Order of two Bloch levels at Y in a rectangular lattice with plane group p2mg

A particle in the infinite continuum has H = −∇² + V, with

V = 0.4 C₁ + 0.6 C₂ − 0.5 C₃
C₁ = cos y
C₂ = sin x sin y
C₃ = cos 2x

The coordinates are the phases bᵢ·r of the cell's reciprocal basis, so ∇² = ∂x² + 2∂y², with energies in units of ħ²b₁²/2m. Reciprocal vectors G = (h, j) have integer entries, and |G|² = h² + 2j².

At Bloch vector k = (0, 1/2), sector A is even under (x, y) → (−x + π, y) and (−x, −y). Sector B is odd under (−x, −y) and (x + π, −y). Bound their lowest levels, E_A and E_B, and Δ = E_B − E_A.

Bounds are rounded outwards (lower ones down, upper ones up). Percentages, and bounds on Δ for this V, come from the printed numbers.

Term by term V ≥ −(0.4×1 + 0.6×1 + 0.5×1) = −1.5, and subdividing the cell proves V ≥ v = −0.901.

Sector A has symmetrized waves of kinetic energy 0.5, 1.5, 4.5, …, of which seven are needed.

function | kinetic energy t | mean square
f₁ = cos(y/2) | 0.5 | 1/2
f₂ = sin x sin(y/2) | 1.5 | 1/4
f₃ = cos 2x cos(y/2) | 4.5 | 1/4
f₄ = cos(3y/2) | 4.5 | 1/2
f₅ = sin x sin(3y/2) | 5.5 | 1/4
f₆ = cos 2x cos(3y/2) | 8.5 | 1/4
f₇ = sin 3x sin(y/2) | 9.5 | 1/4

C₁f₁ = (1/2) f₁ + (1/2) f₄
C₂f₁ = (1/2) f₂ + (1/2) f₅
C₃f₁ = f₃
Vf₁ = 0.2 f₁ + 0.3 f₂ − 0.5 f₃ + 0.2 f₄ + 0.3 f₅
C₁f₂ = −(1/2) f₂ + (1/2) f₅
C₂f₂ = (1/4) f₁ − (1/4) f₃ − (1/4) f₄ + (1/4) f₆
C₃f₂ = −(1/2) f₂ + (1/2) f₇
Vf₂ = 0.15 f₁ + 0.05 f₂ − 0.15 f₃ − 0.15 f₄ + 0.2 f₅ + 0.15 f₆ − 0.25 f₇

So f₁ has energy θ = 0.5 + 0.2 = 0.7, and squared couplings (after normalization) w₂ = 0.3²/2 = 0.045, w₃ = 0.5²/2 = 0.125, w₄ = 0.2² = 0.04 and w₅ = 0.3²/2 = 0.045. Orthogonal to f₁ and f₂, H ≥ t + v ≥ 4.5 − 0.901 = 3.599. So E = 0.591 is a lower bound if the Schur complement of H − E on f₁ and f₂ is nonnegative. Each other function lowers that by at most the product of its couplings over t + v − E, which leaves 1/2 × [[a, b], [b, c]], with
a = 0.109 − 0.165/3.008 − 0.045/4.008 ≥ 0.0429
c = 0.4795 − 0.03375/3.008 − 0.02/4.008 − 0.01125/7.008 − 0.03125/8.008 ≥ 0.4577
|b| = |0.15 − 0.0075/3.008 − 0.03/4.008| ≤ 0.1401
As a > 0 and ac ≥ b², E_A ≥ 0.591. From above, f₁ + u f₂ has energy (0.7 + 0.3 u + 0.775 u²)/(1 + 0.5 u²), and u = −0.33 gives E_A ≤ 0.651.

Sector B starts at t = 0.5, 1.5, 4.5, …, of which seven are needed.

function | t | mean square
g₁ = sin(y/2) | 0.5 | 1/2
g₂ = sin x cos(y/2) | 1.5 | 1/4
g₃ = cos 2x sin(y/2) | 4.5 | 1/4
g₄ = sin(3y/2) | 4.5 | 1/2
g₅ = sin x cos(3y/2) | 5.5 | 1/4
g₆ = cos 2x sin(3y/2) | 8.5 | 1/4
g₇ = sin 3x cos(y/2) | 9.5 | 1/4

C₁g₁ = −(1/2) g₁ + (1/2) g₄
C₂g₁ = (1/2) g₂ − (1/2) g₅
C₃g₁ = g₃
Vg₁ = −0.2 g₁ + 0.3 g₂ − 0.5 g₃ + 0.2 g₄ − 0.3 g₅
C₁g₂ = (1/2) g₂ + (1/2) g₅
C₂g₂ = (1/4) g₁ − (1/4) g₃ + (1/4) g₄ − (1/4) g₆
C₃g₂ = −(1/2) g₂ + (1/2) g₇
Vg₂ = 0.15 g₁ + 0.45 g₂ − 0.15 g₃ + 0.15 g₄ + 0.2 g₅ − 0.15 g₆ − 0.25 g₇

Here θ = 0.5 − 0.2 = 0.3, and w₂ = 0.3²/2 = 0.045, w₃ = 0.5²/2 = 0.125, w₄ = 0.2² = 0.04 and w₅ = 0.3²/2 = 0.045. Keeping g₁ and g₂, with E = 0.218 below 4.5 − 0.901:
a = 0.082 − 0.165/3.381 − 0.045/4.381 ≥ 0.0229
c = 0.866 − 0.03375/3.381 − 0.02/4.381 − 0.01125/7.381 − 0.03125/8.381 ≥ 0.8461
|b| = |0.15 − 0.0675/3.381 + 0.03/4.381| ≤ 0.1369
As a > 0 and ac ≥ b², E_B ≥ 0.218. From above, g₁ + u g₂ has energy (0.3 + 0.3 u + 0.975 u²)/(1 + 0.5 u²), and u = −0.18 gives E_B ≤ 0.274.

So far −0.433 ≤ Δ ≤ −0.317, which already puts B lower. Now let P project on a sector's n functions of least kinetic energy, listed above or not. Ritz's upper bound ignores the rest. Schur's lower bound keeps the couplings to them, but lowers V to −0.901 among them. Aronszajn's lowers W = V + 0.901 ≥ 0 to WP(PWP)⁻¹PW, and also bounds the second level, which Temple's inequality needs.

sector | n | Ritz (upper) | Schur | Aronszajn | Temple | (upper − best lower)/splitting | time
A | 1 | 0.70 | 0.40 | 0.43 | −1.20 | 72% | 4 ms
A | 4 | 0.6113 | 0.6049 | 0.6050 | 0.5815 | 1.7% | 3 ms
A | 10 | 0.606276 | 0.606253 | 0.606253 | 0.605924 | 0.0061% | 3 ms
A | 22 | 0.60625494 | 0.60625493 | 0.60625493 | 0.60625493 | 2.7×10⁻⁶% | 5 ms
B | 1 | 0.30 | 0.14 | 0.16 | −0.29 | 37% | 3 ms
B | 4 | 0.239 | 0.227 | 0.227 | 0.207 | 3.2% | 3 ms
B | 10 | 0.229447 | 0.229418 | 0.229419 | 0.229194 | 0.0074% | 4 ms
B | 22 | 0.22942014 | 0.22942013 | 0.22942013 | 0.22942013 | 2.7×10⁻⁶% | 4 ms

Hence −0.37683481 ≤ Δ ≤ −0.37683479, and B is lower. Among all the levels at this k (uncertified), E_A is band 2 and E_B is band 1.

First-order perturbation theory gives Δ = −0.4. Second order gives 0.7 − 0.045/1 − 0.165/4 − 0.045/5 ≈ 0.60475 for A, which is provably too low, by about 0.40% of |Δ|. For B it gives 0.3 − 0.045/1 − 0.165/4 − 0.045/5 ≈ 0.20475, which is provably too low, by about 6.5% of |Δ|.

By Hellmann–Feynman, ⟨C⟩ is a level's slope in that term's amplitude. The means in the converged states are uncertified, and the last column is proved.

term | mean in f₁ | in state A | in g₁ | in state B | Δ without the term
C₁ | 1/2 | 0.40 | −1/2 | −0.53 | [−0.000001, 0.000001]
C₂ | 0 | −0.17 | 0 | −0.10 | [−0.400, −0.399]
C₃ | 0 | 0.08 | 0 | 0.11 | [−0.360, −0.359]